Ten strictly correlated electrons in a power-law dot with a dome-shaped core

In the continuous plane, ten electrons have a density ρ that is the sum of a part ∝ (1 − r²/4)^(3/2) for r < 2, holding 1.5, and a part ∝ (1 + r²/100)⁻⁴, holding 8.5. Pairs at distance d repel with w = 1/d. V is the least mean repulsion of any plan, a joint distribution of the 10 positions with density ρ.

Bounds on V and on integrals are rounded outwards (lower ones down, upper ones up), and percentages come from the printed numbers unless stated otherwise. The tangent's constant term is rounded down.

For a closed-form bound, project each position stereographically to a unit vector X in three dimensions, with r = 3 on the equator. Then 1/d = cc′/|X − X′| for c² = 6/(9 + r²). By its tangent in |X − X′|² near 1.5², 1/|X − X′| is at least 0.7037 + 0.2963 X·X′. The pair sums are squares of Σc and ΣcX less self-terms, and a mean square is at least the squared mean. With ∫ρc ≥ 4.848, ∫ρc² ≤ 2.752 and |∫ρcX| ≥ 0.34, this gives V ≥ ½[0.7037(4.848² − 2.752) + 0.2963(0.34² − 2.752)] ≥ 6.91.

Upper bounds. The mean number N(r) within r is 1, 2, … at r = 0.989, 1.60, 2.59, 3.51, 4.40, 5.34, 6.44, 7.87, 10.2. Cut ρ into 2000 thin annuli of equal weight, deal them into 200 equally likely configurations, optimize each one's angles and rotate it at random. Placing electrons at N(r) = t, 1 + t, 2 + t, … for 0 < t < 1 gives V ≤ 7.5377, the zigzag t, 2 − t, 2 + t, 4 − t, 4 + t, … gives 7.4834, and annealing the deal gives 7.4722 (8 s).

Lower bounds. Suppose w ≥ g = u(r) + u(r′) + Σ_{l≤L} K_l(r, r′) cos lθ at all radii and mutual angles θ, where each kernel K_l is positive semidefinite. Summed over all pairs and self-pairs, its term is a sum of squared multipole moments, which average at least those of ρ (zero for l > 0). So V ≥ 9∫ρu + ½∬ρρK₀ − ½Σ∫ρK_l(r, r). A semidefinite program finds g in 18 radial splines, and interval arithmetic checks it everywhere, lowering it slightly where needed. Gaps to the best plan are relative to its repulsion:
L | unknowns | V ≥ | gap | time | g at r = r′ = 4.4
0 | 171 | 5.9647 | 20% | 6 s | 0.114
1 | 342 | 7.1404 | 4.4% | 11 s | 0.158 + 0.058 cos θ
2 | 513 | 7.4010 | 0.95% | 13 s | 0.182 + 0.091 cos θ + 0.023 cos 2θ
3 | 684 | 7.4563 | 0.21% | 14 s | 0.196 + 0.112 cos θ + 0.037 cos 2θ + 0.009 cos 3θ
4 | 855 | 7.4617 | 0.14% | 17 s | 0.200 + 0.118 cos θ + 0.042 cos 2θ + 0.012 cos 3θ + 0.002 cos 4θ
6 | 1197 | 7.4620 | 0.14% | 27 s | 0.200 + 0.118 cos θ + 0.042 cos 2θ + 0.012 cos 3θ + 0.002 cos 4θ
Terms of g under 0.0005 in size are left out.

So 7.4620 ≤ V ≤ 7.4722. What follows is uncertified. In the best plan, multipole fluctuations account for 4% of the unrounded gap (l = 0), 9% (l = 1), 7% (l = 2), 4% (l = 3) and 4% (l = 4). The rest is any other l, w − g on the plan's pairs, and discretization.

The bound's derivative approximates the Kantorovich potential v = δV/δρ; a trap −v would balance the repulsion. The last three columns are averages over the best plan, for an electron at r and for the count within r:
r | N(r) | ρ | v − v(16) | r² × outward force | distance to nearest neighbour | count's variance
0.41 | 0.20 | 0.36 | 2.28 | 0.04 | 1.9 | 0.16
0.74 | 0.60 | 0.32 | 2.19 | 0.18 | 1.8 | 0.24
1.3 | 1.54 | 0.21 | 1.99 | 0.67 | 1.9 | 0.25
2.1 | 2.53 | 0.068 | 1.68 | 1.54 | 2.3 | 0.29
3.1 | 3.55 | 0.056 | 1.37 | 2.65 | 2.9 | 0.44
4 | 4.55 | 0.045 | 1.14 | 3.70 | 3.4 | 0.32
4.8 | 5.44 | 0.035 | 0.972 | 4.52 | 4.0 | 0.27
5.8 | 6.44 | 0.025 | 0.793 | 5.51 | 4.6 | 0.56
7 | 7.43 | 0.016 | 0.618 | 6.41 | 5.2 | 0.29
8.7 | 8.43 | 0.0085 | 0.426 | 7.36 | 6.3 | 0.28
12 | 9.41 | 0.0023 | 0.178 | 8.35 | 9.0 | 0.24
16 | 9.81 | 0.00051 | 0 | 8.88 | 12 | 0.15

How closely the rounded series for g follow w at r = r′ = 4.4:
θ | w | L = 1 | L = 2 | L = 4 | L = 6
15° | 0.871 | 0.214 | 0.290 | 0.360 | 0.360
30° | 0.439 | 0.208 | 0.272 | 0.322 | 0.322
45° | 0.297 | 0.199 | 0.246 | 0.273 | 0.273
60° | 0.227 | 0.187 | 0.216 | 0.225 | 0.225
75° | 0.187 | 0.173 | 0.186 | 0.187 | 0.187
90° | 0.161 | 0.158 | 0.159 | 0.160 | 0.160
105° | 0.143 | 0.143 | 0.139 | 0.143 | 0.143
120° | 0.131 | 0.129 | 0.125 | 0.131 | 0.131
150° | 0.118 | 0.108 | 0.115 | 0.118 | 0.118
180° | 0.114 | 0.100 | 0.114 | 0.114 | 0.114

Each program's dual is a relaxed pair distribution. In any plan 10 + 2⟨Σ_{i<j} cos lθ⟩ is a mean square, but these distributions need to keep it nonnegative only for l ≤ L:
l | L = 1 | L = 2 | L = 4 | L = 6 | plan
1 | 0.2 | 0.4 | 0.4 | 0.4 | 0.3
2 | −70 | 0.4 | 1.4 | 1.4 | 1.7
3 | 33 | −50 | 4 | 4 | 5
4 | 73 | 43 | 8 | 7 | 6
5 | −20 | 1.2 | 12 | 14 | 11
6 | −30 | 42 | 30 | 29 | 10

Some of the plan's configurations, as radii and angles from the outermost, with their repulsion before rounding:
9.3 at 0°, 8.7 at 73°, 7.5 at 156°, 6.4 at 230°, 5.9 at 298°, 3.1 at 99°, 2.8 at 14°, 2.3 at 185°, 1.7 at 281°, 0.30 at 80°: repulsion 7.58
26 at 0°, 8.5 at 174°, 6.3 at 280°, 6.1 at 70°, 5.3 at 355°, 3.5 at 218°, 3.4 at 132°, 1.7 at 303°, 1.6 at 46°, 0.51 at 177°: repulsion 7.22
17 at 0°, 9.3 at 150°, 6.7 at 261°, 5.5 at 50°, 4.9 at 335°, 3.9 at 198°, 3.5 at 114°, 1.8 at 278°, 1.3 at 25°, 0.67 at 164°: repulsion 7.38
12 at 0°, 8.4 at 174°, 7.6 at 284°, 5.8 at 104°, 4.6 at 40°, 4.1 at 231°, 3.0 at 328°, 2.3 at 154°, 0.99 at 60°, 0.81 at 255°: repulsion 7.53
14 at 0°, 10 at 162°, 6.2 at 273°, 5.4 at 58°, 4.4 at 344°, 4.2 at 208°, 3.9 at 123°, 1.5 at 285°, 1.2 at 40°, 0.93 at 168°: repulsion 7.45